Free energy of the two-species Widom–Rowlinson gas on a three-dimensional net with coordination 2, 3 and 6

The infinite net has sites A, B, C and D in each cell (x,y,z). The bonds are A–B, A–B(−1,0,0), B–C, B–C(0,0,−1), B–D, B–D(0,0,−1), C–D(0,−1,0) and their translates, where a bare letter means cell 0. Each site is empty (0, with n = 0) or holds a particle a or b (n = 1). cᵢⱼ is 1 for two particles of different species and otherwise 0. The Boltzmann weight has a factor (1 − cᵢⱼ) for each bond and (1/3)^nᵢ for each site. Z sums these weights on a box of N sites with free boundaries. Bound p = lim (ln Z)/N, which is −βf per site.

Bounds are rounded outwards (lower ones down, upper ones up), and the gaps between them come from the printed numbers.

Give the states 0, a, b independent probabilities (3/5, 1/5, 1/5) on A and D; (1, 0, 0) on B and C, which breaks no exclusion. By Gibbs–Bogoliubov, p is at least any state's entropy plus its mean log weight, here 0.47514 + (1/5) ln(1/3), so p ≥ 0.2554.

Order the sites by z, then y, then x, then letter, and write the weight as a product of one factor W per site, which depends on that site and on a few earlier ones, its shield. Summing over the last site turns its W into a number R(shield), and so on backwards, so each site multiplies Z by between min R and max R. Moving a positive factor from some sites in one W to their translates in another leaves p unchanged, and can make R more even. Each site is numbered 0, and its shield 1, 2, … is the first k of its list, but always includes those before the semicolon, with which it interacts.
A: B(−1,0,0); C(0,0,−1), D(0,0,−1), D(0,−1,0), C(1,0,−1), D(1,0,−1), C(0,1,−1)
B: A, D(0,0,−1), C(0,0,−1); D(0,−1,0), C(1,0,−1), D(1,0,−1), C(0,1,−1)
C: B, D(0,−1,0); D(−1,0,0), C(−1,0,0), D(1,−1,0), C(0,−1,0), C(0,1,−1)
D: B; C, C(0,1,−1), D(0,1,−1), D(−1,0,0), C(−1,0,0), D(1,−1,0)
Shield states are listed up to permuting the species. States that break an exclusion within the shield cannot occur, and are left out.

With nothing moved, only the sites that interact with site 0 matter.
A: W = (1 − c₀₁) · (1/3)^n₀, so R(0) = 1 + 2×1/3 = 5/3, R(a) = 1 + 1/3 = 4/3.
B: W = (1 − c₀₁)(1 − c₀₂)(1 − c₀₃) · (1/3)^n₀, so R(000) = 1 + 2×1/3 = 5/3, R(0ab) = R(a0b) = R(aab) = R(ab0) = R(aba) = R(abb) = 1, and otherwise R = 4/3.
C: W = (1 − c₀₁)(1 − c₀₂) · (1/3)^n₀, so R(00) = 1 + 2×1/3 = 5/3, R(0a) = R(a0) = R(aa) = 1 + 1/3 = 4/3, R(ab) = 1.
D: W = (1 − c₀₁) · (1/3)^n₀, so R(0) = 1 + 2×1/3 = 5/3, R(a) = 1 + 1/3 = 4/3.
Hence 4/3 × 1 × 1 × 4/3 ≤ e^(4p) ≤ 5/3 × 5/3 × 5/3 × 5/3, and 0.143 ≤ p ≤ 0.511.

At k = 1, move factors from 1 of A to 0 of B; 3 of B to 0 of C; 2 of B to 0 of D; 1 of C to 0 of B and 1 of D to 0 of B.
A: W = (1 − c₀₁) · (1/3)^n₀ · (5/4)^n₁, and R = 1 + 2×1/3 = 5/3 always.
B: W = (1 − c₀₁)(1 − c₀₂)(1 − c₀₃) · (1/3)^n₀ · (4/5)^(2n₀) · (13/12)^(n₂ + n₃) · (3/4)^n₀, so R(000) = 1 + 2×0.160 = 1.320, R(0aa) = R(aaa) = 1.1736 + 0.1878 ≈ 1.361, R(0ab) = R(aab) = R(aba) = R(abb) = 1.174, R(a00) = 1 + 0.160 = 1.160, R(a0b) = R(ab0) = 1.083, and otherwise R = 1.257.
C: W = (1 − c₀₁)(1 − c₀₂) · (1/3)^n₀ · (12/13)^n₀ · (4/3)^n₁, so R(00) = 1 + 2×4/13 = 21/13, R(0a) = 1 + 4/13 = 17/13, R(a0) = R(aa) = 4/3 + 16/39 = 68/39, R(ab) = 4/3.
D: W = (1 − c₀₁) · (1/3)^n₀ · (12/13)^n₀ · (5/4)^n₁, so R(0) = 1 + 2×4/13 = 21/13, R(a) = 5/4 + 5/13 = 85/52.
Hence, rounding outwards, 5/3 × 1.083 × 17/13 × 21/13 ≤ e^(4p) ≤ 5/3 × 1.362 × 68/39 × 85/52, and 0.334 ≤ p ≤ 0.467.

At k = 4, move factors from 1 of A to 0 of B; 1 of B to 0 of A; 1 of C to 0 of B; 2 of C to 0 of D; 1 of D to 0 of B; 1,2 of C to 0,4 of B and 2,3 of B to 0,2 of D.
A: W = (1 − c₀₁) · (1/3)^n₀ · (11/9)^n₁ · (7/8)^n₀, so R(0000) = R(000a) = R(00a0) = R(00aa) = R(00ab) = R(0a00) = R(0a0a) = R(0a0b) = R(0aa0) = R(0aaa) = R(0aab) = R(0ab0) = R(0aba) = R(0abb) = 1 + 2×7/24 = 19/12, and otherwise R = 341/216.
B: W = (1 − c₀₁)(1 − c₀₂)(1 − c₀₃) · (1/3)^n₀ · (9/11)^n₀ · (8/7)^(c₂₃ + n₁) · (4/5)^(n₀ − n₀n₄) · (5/6)^n₀ · (3/4)^c₀₄. The 41 sums run from R(0ab0) = 8/7 to R(a00a) = 8/7 + 20/77 = 108/77.
C: W = (1 − c₀₁)(1 − c₀₂) · (1/3)^n₀ · (5/4)^(n₁ − n₁n₂ + n₂) · (4/3)^c₁₂, and R = 1 + 2×1/3 = 5/3 always.
D: With the exclusion already obeyed on 1–2, W = (1 − c₀₁) · (1/3)^n₀ · (4/5)^n₀ · (6/5)^n₁ · (7/8)^c₀₂, so R(0000) = R(000a) = R(00a0) = R(00aa) = R(00ab) = 1 + 2×4/15 = 23/15, R(0a00) = R(0a0a) = R(0a0b) = R(0aa0) = R(0aaa) = R(0aab) = R(0ab0) = R(0aba) = R(0abb) = 1 + 4/15 + 7/30 = 3/2, and otherwise R = 38/25.
Hence 341/216 × 8/7 × 5/3 × 3/2 ≤ e^(4p) ≤ 19/12 × 108/77 × 5/3 × 23/15, and 0.376 ≤ p ≤ 0.435.

Next, arbitrary moved factors are optimized for each side separately, the lower one by a local search. The upper bound is then the Markov entropy decomposition, which replaces the entropy per site by that of a site given its shield. Gaps are relative to Δ ≈ 0.409, the midpoint of the best bounds.
k | shield states | p ≥ | p ≤ | gap/Δ | time
1 | 23 | 0.398 | 0.440 | 10% | 0.2 s
2 | 28 | 0.402 | 0.428 | 6.4% | 0.2 s
3 | 53 | 0.404 | 0.419 | 3.7% | 0.2 s
4 | 155 | 0.4080 | 0.4104 | 0.59% | 0.3 s
5 | 461 | 0.4080 | 0.4102 | 0.54% | 0.7 s
6 | 1,379 | 0.40888 | 0.40980 | 0.22% | 3 s
7 | 3,647 | 0.40896 | 0.40977 | 0.20% | 15 s

The Bethe approximation, 0.40911, is not excluded by the bounds. At k = 5, the upper bound is 0.511 with nothing moved, 0.4392 with one-site factors, 0.4115 with pairs, 0.4103 with triples and 0.4102 with four-site factors, as with all factors.

The local distribution that attains the k = 7 upper bound has, uncertified, ⟨nᵢ⟩ = 0.286, against 0.200 in the product state. With the weight (1/3)^(nᵢ) changed to w^(nᵢ), w = 10/33 gives p ≤ 0.38316 and w = 11/30 gives p ≤ 0.43774. As p is convex in ln w, with slope ⟨nᵢ⟩, chords to p ≥ 0.40896 prove 0.270 ≤ ⟨nᵢ⟩ ≤ 0.302, averaged over sites. For the entropy s = p − ⟨nᵢ⟩ ln(1/3) that means 0.705 ≤ s ≤ 0.742, out of ln 3 = 1.099.